Anticommuting sets for the Ising model in a tilted field on a tetrahedron

Each site has a spin ½ with Pauli matrices X, Y, Z, and a string is a product of these. Enclose the lowest eigenvalue E₀ of
  (a) H = −Z₁Z₂ − Z₁Z₃ − Z₁Z₄ − Z₂Z₃ − Z₂Z₄ − Z₃Z₄ − 5X₁ − X₂ − 5X₃ − X₄ − Z₁ − Z₂ − 2Z₃ − Z₄
  (b) H = −3Z₁Z₂ − Z₁Z₃ − Z₁Z₄ − Z₂Z₃ − Z₂Z₄ − 3Z₃Z₄ − X₁ − X₂ − X₃ − X₄ − Z₁ − Z₂ − Z₃ − Z₄

Bounds are rounded outwards (lower ones down, upper ones up). Percentages come from the rounded numbers as printed.

(a) Giving each term its own lowest eigenvalue, E₀ ≥ −23. These terms anticommute:
  Z₁Z₂ with X₁, X₂
  Z₁Z₃ with X₁, X₃
  Z₁Z₄ with X₁, X₄
  Z₂Z₃ with X₂, X₃
  Z₂Z₄ with X₂, X₄
  Z₃Z₄ with X₃, X₄
  X₁ with Z₁
  X₂ with Z₂
  X₃ with Z₃
  X₄ with Z₄
A sum Σ aP of mutually anticommuting strings squares to Σ a², so it is at least −√(Σ a²). Splitting the terms into such groups,
  −5X₁ − Z₁ ≥ −√(25 + 1) = −√26
  −X₂ − Z₂ ≥ −√(1 + 1) = −√2
  −5X₃ − 2Z₃ ≥ −√(25 + 4) = −√29
  −X₄ − Z₄ ≥ −√(1 + 1) = −√2
  −Z₁Z₂ − Z₁Z₃ − Z₂Z₃ − Z₁Z₄ − Z₂Z₄ − Z₃Z₄ ≥ −6 (term by term)
and E₀ ≥ −6 − 2√2 − √26 − √29 ≥ −19.3127.

Putting a = ⟨P⟩ gives Σ⟨P⟩² ≤ 1 on any such set. These inequalities can be added with weights, even where the sets overlap. The weighted sets
  3 × {X₁, Z₁}
  2 × {X₂, Z₂}
  3 × {Z₁Z₂, X₁}
  6 × {X₃, Z₃}
  3 × {Z₁Z₃, X₁}
  3 × {Z₂Z₃, X₃}
  2 × {X₄, Z₄}
  3 × {Z₁Z₄, X₁}
  1 × {Z₂Z₄, X₂}
  1 × {Z₂Z₄, X₄}
  3 × {Z₃Z₄, X₃}
add up to 3⟨Z₁Z₂⟩² + 3⟨Z₁Z₃⟩² + 3⟨Z₁Z₄⟩² + 3⟨Z₂Z₃⟩² + 2⟨Z₂Z₄⟩² + 3⟨Z₃Z₄⟩² + 12⟨X₁⟩² + 3⟨X₂⟩² + 12⟨X₃⟩² + 3⟨X₄⟩² + 3⟨Z₁⟩² + 2⟨Z₂⟩² + 6⟨Z₃⟩² + 2⟨Z₄⟩² ≤ 30. By Cauchy–Schwarz, with each squared coupling divided by its coefficient in that sum,
  ⟨H⟩² ≤ 30·(1/3 + 1/3 + 1/3 + 1/3 + 1/2 + 1/3 + 25/12 + 1/3 + 25/12 + 1/3 + 1/3 + 1/2 + 4/6 + 1/2) = 270,
so E₀ ≥ −3√30 ≥ −16.4317.

For an upper bound, take these blocks side by side (unnormalized, with Z = 1 on ↑):
  4|↑↑⟩ + 2|↑↓⟩ + 2|↓↑⟩ + |↓↓⟩ on sites 1 and 3, with ⟨X₁⟩ = ⟨X₃⟩ = 4/5, ⟨Z₁⟩ = ⟨Z₃⟩ = 3/5, ⟨Z₁Z₃⟩ = 9/25
  6|↑↑⟩ + |↑↓⟩ + |↓↑⟩ on sites 2 and 4, with ⟨X₂⟩ = ⟨X₄⟩ = 6/19, ⟨Z₂⟩ = ⟨Z₄⟩ = 18/19, ⟨Z₂Z₄⟩ = 17/19
A term's mean is the product of its parts' means in the blocks. This gives ⟨H⟩ = −(3/5)·(18/19) − 9/25 − (3/5)·(18/19) − (18/19)·(3/5) − 17/19 − (3/5)·(18/19) − 5·(4/5) − 6/19 − 5·(4/5) − 6/19 − 3/5 − 18/19 − 2·(3/5) − 18/19 = −7531/475 ≤ −15.8547.

Hence −16.4317 ≤ E₀ ≤ −15.8547, a gap of 3.6% of the trial energy's depth below the spectrum's mean (at 0). Numerically (uncertified) E₀ ≈ −15.9289, so the lower bound has 87% of the slack. In the numerical ground state the sets have Σ⟨P⟩² ≈ 0.99, 1.00, 0.97, 1.00, 0.84, 0.96, 1.00, 0.97, 0.91, 0.91, 0.96. Equality in the bound would need, among other things, ⟨X₂⟩ ≈ 0.61, ⟨X₄⟩ ≈ 0.61 and ⟨Z₁Z₃⟩ ≈ 0.61, where that state has 0.32, 0.32 and 0.41.

(b) Term by term, E₀ ≥ −18. Grouping the terms,
  −X₁ − Z₁ ≥ −√(1 + 1) = −√2
  −X₂ − 3Z₁Z₂ ≥ −√(1 + 9) = −√10
  −X₃ − Z₃ ≥ −√(1 + 1) = −√2
  −X₄ − 3Z₃Z₄ ≥ −√(1 + 9) = −√10
  −Z₂ − Z₁Z₃ − Z₂Z₃ − Z₄ − Z₁Z₄ − Z₂Z₄ ≥ −6 (term by term)
and E₀ ≥ −6 − 2√2 − 2√10 ≥ −15.1530.

The weighted sets
  1 × {X₁, Z₁}
  1 × {X₂, Z₂}
  2 × {Z₁Z₂, X₁}
  1 × {Z₁Z₂, X₂}
  1 × {X₃, Z₃}
  1 × {Z₁Z₃, X₃}
  1 × {Z₂Z₃, X₂}
  1 × {X₄, Z₄}
  1 × {Z₁Z₄, X₄}
  1 × {Z₂Z₄, X₂}
  1 × {Z₃Z₄, X₃}
  2 × {Z₃Z₄, X₄}
add up to 3⟨Z₁Z₂⟩² + ⟨Z₁Z₃⟩² + ⟨Z₁Z₄⟩² + ⟨Z₂Z₃⟩² + ⟨Z₂Z₄⟩² + 3⟨Z₃Z₄⟩² + 3⟨X₁⟩² + 4⟨X₂⟩² + 3⟨X₃⟩² + 4⟨X₄⟩² + ⟨Z₁⟩² + ⟨Z₂⟩² + ⟨Z₃⟩² + ⟨Z₄⟩² ≤ 14. By Cauchy–Schwarz,
  ⟨H⟩² ≤ 14·(9/3 + 1 + 1 + 1 + 1 + 9/3 + 1/3 + 1/4 + 1/3 + 1/4 + 1 + 1 + 1 + 1) = 637/3,
so E₀ ≥ −7√39/3 ≥ −14.5717.

For an upper bound, take these blocks side by side:
  7|↑↑⟩ + |↑↓⟩ + |↓↑⟩ on sites 1 and 2, with ⟨X₁⟩ = ⟨X₂⟩ = 14/51, ⟨Z₁⟩ = ⟨Z₂⟩ = 49/51, ⟨Z₁Z₂⟩ = 47/51
  7|↑↑⟩ + |↑↓⟩ + |↓↑⟩ on sites 3 and 4, with ⟨X₃⟩ = ⟨X₄⟩ = 14/51, ⟨Z₃⟩ = ⟨Z₄⟩ = 49/51, ⟨Z₃Z₄⟩ = 47/51
This gives ⟨H⟩ = −3·(47/51) − (49/51)·(49/51) − (49/51)·(49/51) − (49/51)·(49/51) − (49/51)·(49/51) − 3·(47/51) − 14/51 − 14/51 − 14/51 − 14/51 − 49/51 − 49/51 − 49/51 − 49/51 ≤ −14.1630.

Hence −14.5717 ≤ E₀ ≤ −14.1630, a gap of 2.9% of the trial energy's depth below the spectrum's mean (at 0). Numerically E₀ ≈ −14.3343, so the lower bound has 58% of the slack. In the ground state the sets have Σ⟨P⟩² ≈ 1.00, 1.00, 0.97, 0.97, 1.00, 0.97, 0.97, 1.00, 0.97, 0.97, 0.97, 0.97. Equality in the bound would need, among other things, ⟨X₁⟩ ≈ 0.32, ⟨X₃⟩ ≈ 0.32 and ⟨X₂⟩ ≈ 0.24, where that state has 0.17, 0.17 and 0.17.